Density-matrix conditions for a 12-site piece of the triangular lattice in the Hubbard model

The sites, with one orbital each, lie on a triangular grid:

               1
 2   3   4   5   6
   7       8       9
        10  11  12

The 16 nearest-neighbour bonds are 2–3–4–5–6, 10–11–12, 1–5, 1–6, 2–7, 3–7, 4–8, 5–8, 6–9, 8–10, 8–11 and 9–12. The Hamiltonian is H = −t Σ hᵢⱼ + Σ εᵢnᵢ + U Σ nᵢ↑nᵢ↓, where hᵢⱼ = Σσ (c†ᵢσ cⱼσ + h.c.) hops along a bond. Here t = −1 and U = 6, so energies are in units of |t|. The site energy εᵢ is −3 on sites 1 and 10, and 0 elsewhere.

We bound E₀, the lowest energy of this finite lattice model with 10 electrons and any spin, by minimizing ⟨H⟩ under conditions that every two-electron density matrix obeys. The dual solutions are verified in interval arithmetic.

Bounds are rounded outwards (lower ones down, upper ones up). Gaps, gains and their percentages come from the printed numbers.

The one-electron levels are −3.529, −3.447, −2, −1.817, −1, −0.964, −0.833, 0, 1.361, 1.386, 2.068 and 2.773, so 10 free electrons close a shell below a gap of 0.036. The best determinant found, with Sᶻ = 1, gives E₀ ≤ −12.862 and a Lanczos vector of spin 1 over 627,264 determinants gives E₀ ≤ −14.296, a correlation energy of 1.434.

Averaged over spin rotations and the four permutations of the sites that preserve H, the one- and two-electron density matrices have 2085 distinct entries, which fix ⟨H⟩ and are tied by ⟨Σnᵢ⟩ = 10 and ⟨c†c(Σnᵢ − 10)⟩ = 0. Condition D asks for ⟨A†A⟩ ≥ 0 for every combination A of products cc, which gives blocks of 78 singlet and 66 triplet pairs. Alone, it lets all 45 electron pairs take the ground state of two electrons with the one-body terms divided by 9. That energy is at least −0.7750 for a singlet and −0.7751 for a triplet, so E₀ ≥ 45×(−0.7751) = −34.8795. This puts 5.00 electrons in one orbital.

Q does the same for c†c†, and G for c†c less a constant, with 144 charge and 144 spin operators. T1 and T2 ask for ⟨A†A + AA†⟩ ≥ 0 with A made of ccc or of c†cc, in which three-electron terms cancel. Here their terms lie on at most two sites or on one of the 22 connected triples. Symmetry splits the blocks further.

conditions | largest block | seconds | E₀ ≥ | gap/correlation energy
DQ | 39 | 4.7 | −18.003 | 259%
DG | 66 | 7.5 | −15.749 | 101%
DQG | 66 | 9.4 | −15.490 | 83%
DQG + T1 | 81 | 11 | −15.273 | 68%
DQG + T2 terms within a bond | 66 | 8.4 | −15.395 | 77%
DQG + T2 terms on any two sites | 184 | 12 | −15.186 | 62%
DQG + T1 + T2 | 250 | 23 | −14.887 | 41%

The optima found violate the missing conditions by these lowest eigenvalues, for A with a unit vector of coefficients over distinct products of spin orbitals.

optimum | Q (singlet, triplet) | G (charge, spin) | T1 (spin ½, 3/2) | T2 (spin ½, 3/2)
D | −4.0, −1.5 | −20, −5.0 | −4.0, −1.5 | −19, −4.6
DQ | imposed | −0.54, −0.64 | −0.11, −0.036 | −0.59, −0.57
DG | −0.12, −0.019 | imposed | −0.089, ≥ 0 | −0.10, −0.036
DQG | imposed | imposed | −0.041, ≥ 0 | −0.060, −0.042
DQG + T1 | imposed | imposed | imposed | −0.051, −0.040

A most violated T2 operator at the DQG optimum has 2%, 87% and 11% of its weight on one, two and three sites. Of the 0.603 that T1 and T2 gain together, T1 alone brings 36% and T2 within bonds 16%. Taking one block out of DQG lowers its unrounded bound by 1.583 for D's singlets, 0.481 for G's spin block, 0.258 for Q's singlets, 0.092 for G's charge block and 0.053 for D's triplets, and by under 0.001 for Q's triplets. Some of the uncertified optimal moments compare with the symmetry-averaged trial state's as follows.

moment | DQ | DQG | all five | trial state
⟨n₁⟩ | 1.021 | 1.060 | 1.089 | 1.117
⟨n₂⟩ | 0.844 | 0.785 | 0.762 | 0.738
⟨n₃⟩ | 0.796 | 0.769 | 0.753 | 0.738
⟨n₄⟩ | 0.783 | 0.782 | 0.779 | 0.790
⟨n₅⟩ | 0.815 | 0.818 | 0.815 | 0.822
⟨n₁↑n₁↓⟩ | 0.058 | 0.098 | 0.128 | 0.156
⟨n₂↑n₂↓⟩ | 0.005 | 0.007 | 0.009 | 0.004
⟨n₃↑n₃↓⟩ | 0.007 | 0.025 | 0.036 | 0.038
⟨n₄↑n₄↓⟩ | 0.007 | 0.024 | 0.033 | 0.045
⟨n₅↑n₅↓⟩ | 0.010 | 0.027 | 0.037 | 0.045
⟨h₁₅⟩ | −0.927 | −0.737 | −0.783 | −0.913
⟨h₁₆⟩ | −0.839 | −0.718 | −0.721 | −0.695
⟨h₂₃⟩ | −0.587 | −0.656 | −0.677 | −0.700
⟨h₂₇⟩ | −0.963 | −0.681 | −0.616 | −0.525
⟨h₃₄⟩ | −1.155 | −0.930 | −0.951 | −0.855
⟨S₁·S₅⟩ | −0.518 | −0.225 | −0.242 | −0.307
⟨S₁·S₆⟩ | −0.426 | −0.213 | −0.196 | −0.158
⟨S₂·S₃⟩ | −0.097 | −0.047 | −0.038 | −0.022
⟨S₂·S₇⟩ | −0.536 | −0.075 | 0.007 | 0.115
natural occupation 4 | 1.779 | 1.553 | 1.588 | 1.632
natural occupation 5 | 1.326 | 1.126 | 1.069 | 1.000
natural occupation 6 | 0.617 | 0.771 | 0.855 | 0.999
natural occupation 7 | 0.221 | 0.547 | 0.550 | 0.427

As the electron number N varies, the first three rungs give these lower bounds.

N | best determinant | trial spin | E₀ ≤ | DQ | DG | DQG | last gap/correlation energy
6 | −12.875 | 1 | −13.238 | −14.283 | −13.599 | −13.542 | 84%
7 | −13.624 | 1/2 | −14.161 | −15.625 | −14.621 | −14.540 | 71%
8 | −14.020 | 1 | −14.721 | −16.726 | −15.422 | −15.319 | 85%
9 | −13.726 | 1/2 | −14.870 | −17.605 | −15.816 | −15.664 | 69%
10 | −12.862 | 1 | −14.296 | −18.003 | −15.749 | −15.490 | 83%
11 | −11.966 | 1/2 | −13.383 | −17.845 | −15.106 | −14.751 | 97%
12 | −10.611 | 0 | −12.146 | −16.722 | −13.720 | −13.241 | 71%